Weighted clusters for the transverse-field Ising antiferromagnet on the triangular lattice, h = 1.2

Spins 1/2 with Pauli matrices X, Y, Z sit on the infinite triangular lattice. Its 2D cell has one site (A), and A(1,0) is A shifted by (1,0) cells. Each cell's three bonds are equivalent, with J = 1: A–A(1,0), A–A(0,1), A–A(1,−1).
H = Σ J ZᵢZⱼ − h Σ Xᵢ counts each bond once, with h = 1.2. Bound the ground-state energy per site, e.

Bounds are rounded outwards (lower ones down, upper ones up). Unless stated otherwise, gaps and percentages come from the printed numbers.

Let z be the mean of ⟨ZZ⟩ over the bonds and x that of ⟨X⟩ over the sites. Then e = 3z − 1.2 x. A site's X term anticommutes with its half of its bonds, of norm 3. Their squares add, so e ≥ −√(1.2² + 3²) ≥ −3.2311.

Any state bounds e from above. These repeat a unit along the given cell vectors, perhaps with commuting or disjoint gates on top, so that interval arithmetic can evaluate them on the infinite lattice.
optimized unit | repeated by | e ≤
three unentangled spins | (1,1) (1,−2) | −1.56 + 10⁻⁶
three spins with 9 commuting gates exp(−iθSᶻSᶻ), one a bond, in local axes | (1,1) (1,−2) | −1.6103
one 15-site cluster | (3,−3) (1,4) | −1.5978
one 12-site cluster joined by three 4-site gates | (3,0) (2,−4) | −1.6174

For Anderson's cluster bound, spread one cell's total couplings, 3 for z and −1.2 for x, over the matching terms in a cluster, to make an operator W. Averaged over its symmetry copies, ⟨W⟩ = e in the ground state, so e ≥ λ for its lowest eigenvalue λ. The weights can be tuned, and other terms added with weights that cancel over equivalent places, since neither changes that average. These are six of 43 clusters tried with tuned weights, each the best trade-off of bound and simplicity in its size range, except IV, picked as a weaker contrast:
I, a triangle with two of its nine neighbours: A, A(1,0), A(0,1), A(1,1), A(1,−1)
II, A with its six neighbours: A, A(1,0), A(−1,0), A(0,1), A(0,−1), A(1,−1), A(−1,1)
III, A with its six neighbours and two further sites: A, A(−1,0), A(0,−1), A(−1,1), A(1,0), A(0,1), A(1,−1), A(1,−2), A(−1,2)
IV, a triangle with six of its nine neighbours: A, A(1,0), A(0,1), A(−1,0), A(0,−1), A(2,0), A(0,2), A(2,−1), A(−1,2)
V, a bond with its eight neighbours: A, A(1,0), A(0,1), A(1,−1), A(−1,0), A(2,0), A(0,−1), A(1,1), A(−1,1), A(2,−1)
VI, a bond with its eight neighbours and three further sites: A, A(1,0), A(−1,0), A(0,1), A(1,−1), A(0,−1), A(−1,1), A(2,0), A(1,1), A(2,−1), A(−2,0), A(−1,−1), A(−2,1)

The table has certified lower bounds on e, with the number of free weights in brackets. The gap is from a row's best bound to the best trial state's energy, relative to that energy's magnitude, 1.6174.
cluster | sites | bonds | equal weights | tuned weights | added pair terms | added three-site terms | gap | seconds
I | 5 | 7 | −1.8991 | −1.7724 (5) | −1.7384 (11) | −1.7355 (29) | 7.3% | 0.1
II | 7 | 12 | −1.9025 | −1.7203 (2) | −1.7179 (4) | −1.7062 (11) | 5.5% | 0.4
III | 9 | 16 | −1.8180 | −1.7009 (7) | −1.6775 (27) | −1.6722 (125) | 3.4% | 17
IV | 9 | 12 | −1.8453 | −1.7761 (3) | −1.7686 (10) | −1.7678 (42) | 9.3% | 2
V | 10 | 19 | −1.8377 | −1.6885 (8) | −1.6726 (36) | −1.6653 (192) | 3.0% | 40
VI | 13 | 26 | −1.7994 | −1.6767 (11) | −1.6599 (58) | not run | 2.6% | 23
On VI, tuned weights close 67% of the gap from −1.7994 and added pair terms 9.2%. The 7 sites of II beat the 9 of IV by 0.0616.

Number the sites of V from 1 to 10. Each row's terms share its weight evenly.
for | terms | equal weight | mean in a ground state of that W | tuned weight
z | 1–2 | 3/19 | −0.125 | 0.36
z | 1–3, 1–4, 2–3, 2–4 | 12/19 | −0.371 | 1.08
z | 1–5, 2–6 | 6/19 | −0.374 | 0.27
z | 1–7, 1–9, 2–8, 2–10 | 12/19 | 0.206 | 0.69
z | 3–8, 3–9, 4–7, 4–10 | 12/19 | −0.727 | 0.39
z | 5–7, 5–9, 6–8, 6–10 | 12/19 | −0.716 | 0.21
x | 1, 2 | −0.24 | 0.805 | −0.72
x | 3, 4 | −0.24 | 0.416 | −0.27
x | 5, 6 | −0.24 | 0.466 | −0.05
x | 7, 8, 9, 10 | −0.48 | 0.581 | −0.16
Equal weights let z be −0.727 on 3–8 but 0.206 on the equivalent 1–7. Tuning gives these two terms the weights 0.098 and 0.17, and both means become −0.273 in a mixture of the tuned W's lowest states. With these rounded weights, interval Cholesky factorization proves W ≥ −1.6886, so e ≥ −1.6886. The table's −1.6885 comes from a separate certificate, with the weights tuned to seven decimals.

That optimum still tells apart operators that the lattice makes equivalent. Added terms equalize the sets (a), (b) and (c) in turn, each the best of up to four tried, using six of the 28 further free weights.
set | added terms | mean just before its turn | weight
(a) | Y₁Y₈, Y₁Y₁₀, Y₂Y₇, Y₂Y₉ | −0.053 | 0.128
(a) | Y₃Y₄ | −0.119 | −0.031
(a) | Y₃Y₆, Y₄Y₆, Y₃Y₅, Y₄Y₅ | −0.104 | −0.069
(a) | Y₈Y₁₀, Y₇Y₉ | −0.223 | −0.028
(b) | Z₁Z₆, Z₂Z₅ | −0.161 | 0.083
(b) | Z₃Z₁₀, Z₄Z₈, Z₃Z₇, Z₄Z₉ | −0.203 | −0.03
(b) | Z₇Z₁₀, Z₈Z₉ | −0.257 | −0.053
(c) | Y₅Y₈, Y₅Y₁₀, Y₆Y₇, Y₆Y₉ | 0.086 | −0.014
(c) | Y₇Y₈, Y₉Y₁₀ | 0.214 | 0.014
The ten earlier weights are now 0.399, 0.992, 0.376, 0.725, 0.266, 0.242, −0.815, −0.174, −0.115, −0.096. With this rounding, W ≥ −1.6783, so e ≥ −1.6783, a gain of 0.0103. With unrounded weights, the three steps bring 50.5%, 39.1% and 10.4% of the gain. The table's −1.6726 comes from a separate certificate, with all 36 free weights tuned to seven decimals.

The best lower bound is the table's entry for VI with added pair terms, whose certificate isn't printed. So −1.6599 ≤ e ≤ −1.6174, which is 0.0574 to 0.0999 below the unentangled state's −1.56. Diagonalizing 16 sites with periods (4,−4) (2,2) gives an uncertified −1.6280.
uncertified mean | optimum of cluster VI | best trial state | difference × coefficient in e
z | −0.2723 | −0.2708 | 0.0045
x | 0.7023 | 0.6709 | 0.0377
The last column adds up to 0.0422, which differs from cluster VI's gap of 0.0425 owing to rounding.

Retuning cluster V, without added terms, at other values of h gives these bounds, beside its uncertified means:
h | e ≥ | z | x
0.45 | −1.2155 | −0.32 | 0.54
0.7 | −1.3572 | −0.31 | 0.60
0.95 | −1.5150 | −0.29 | 0.66
1.45 | −1.8763 | −0.25 | 0.78
1.7 | −2.0763 | −0.23 | 0.82
2.2 | −2.5027 | −0.19 | 0.88
Used as a trial state at another h, the original ground state has energy e + (−x)(h − 1.2), which can't be below that row's bound. Since e ≤ −1.6174, h = 2.2 gives x ≤ (−2.5027 + 1.6174)/(−1) ≤ 0.886 and h = 0.45 gives x ≥ (−1.2155 + 1.6174)/0.75 ≥ 0.535.